The spin of four strongly repelling electrons on a seven-site cluster with 14 bonds

The seven sites have one orbital each, and the 14 bonds are 1–2–…–7, 1–3, 1–4, 1–5, 1–6, 1–7, 3–6, 3–7 and 5–7. The Hamiltonian is H = −t Σ hᵢⱼ + U Σ nᵢ↑nᵢ↓, where hᵢⱼ = Σσ (c†ᵢσ cⱼσ + h.c.) hops along a bond. Here t = −1, so energies are in units of |t|.

This finite Hubbard model holds four electrons, and E(S) is its lowest energy with total spin S. Which spin does the ground state have at large U, and from which U on can that be proved?

Each U that suffices for the proof is rounded up, as are bounds marked ≤. Ratios come from the printed numbers.

The one-electron levels are −2.38142, −1.47832, −1, −0.51506, 0.33036, 0.78358 and 4.26086. The fully polarized state fills the lowest four, for an energy of −5.3748 at any U. Let T be the hopping, P project on states with no doubly occupied site, and Q = 1 − P. At U = ∞ only PTP is left.

S | multiplets in P | in Q | lowest of T | lowest of PTP
0 | 70 | 126 | −7.7195 | −5.3946
1 | 105 | 105 | −7.2412 | −5.5810
2 | 35 | 0 | −5.3748 | −5.3748

The triplet wins at U = ∞, and since that state feels no repulsion, its energy E* ≈ −5.5810 is an upper bound at every U. For another spin, let γ be the height of PTP above E*, and κ the depth of T below E*, so that Q(H − E*)Q ≥ U − κ. With B = QTP, the Schur complement shows that this spin lies above E* once U > κ + ‖B(PTP − E*)⁻¹B†‖, and more crudely once U > κ + ‖B‖²/γ. For S = 0 the crude value is about 2.1385 + 24.28/0.1864. Keeping all of QHQ gives the exact U at which the spin passes E*. Each value is rounded up and verified (0.06 s in all), and covers every larger U. S = 2 has no states in Q, and stays above E*.

S | κ | γ | ‖B‖² | U that suffices: crude | with the resolvent | with all of QHQ
0 | 2.1385 | 0.1864 | 24.28 | 133 | 36.5 | 31.1

So the ground state is a triplet for every U ≥ 31.1. The crude test asks for 4.3 times that, and the resolvent for 1.17 times. The triplet's own energy is lower at finite U, and an upper bound found at one U holds for all smaller U. Using it in place of E* extends the proof a step at a time.

from U | E(1) ≤ | first other spin to reach it | proved down to U
31.1 | −5.7264 | 0 | 16.6
16.6 | −5.8413 | 0 | 11.7
11.7 | −5.9349 | 0 | 9.2
9.2 | −6.0133 | 0 | 7.69
7.69 | −6.0794 | 0 | 6.67
6.67 | −6.1361 | 0 | 5.94
5.94 | −6.1847 | 0 | 5.38
5.38 | −6.2278 | 0 | 4.94

Together these prove S = 1 for all U ≥ 4.94, where we stop. Uncertified values of E(S) − E*, for the spins that depend on U, are:

U | S = 0 | S = 1
1 | −1.456 | −1.333
2 | −1.086 | −1.092
5 | −0.640 | −0.679
10 | −0.319 | −0.404
20 | −0.093 | −0.220
50 | 0.068 | −0.092
100 | 0.126 | −0.047

Other electron numbers N < 7 go the same way.

N | E* | other S | κ | γ | ‖B‖² | U with the resolvent | with all of QHQ
2 | −4.0888 (S = 0) | 1 | −0.2291 | 0.2291 | 0.00 | 0 | 0
3 | −4.9779 (S = 1/2) | 3/2 | −0.1182 | 0.1182 | 0.00 | 0 | 0
5 | −5.2753 (S = 3/2) | 1/2 | 3.4442 | 0.1165 | 25.62 | 61.9 | 56.2
5 | the same | 5/2 | −0.2309 | 0.2309 | 0.00 | 0 | 0
6 | −4.2609 (S = 3) | 0 | 5.4586 | 0.7499 | 27.09 | 21.9 | 15.2
6 | the same | 1 | 4.9736 | 0.3970 | 26.09 | 29.4 | 23
6 | the same | 2 | 3.1650 | 0.1012 | 19.07 | 43.5 | 38.9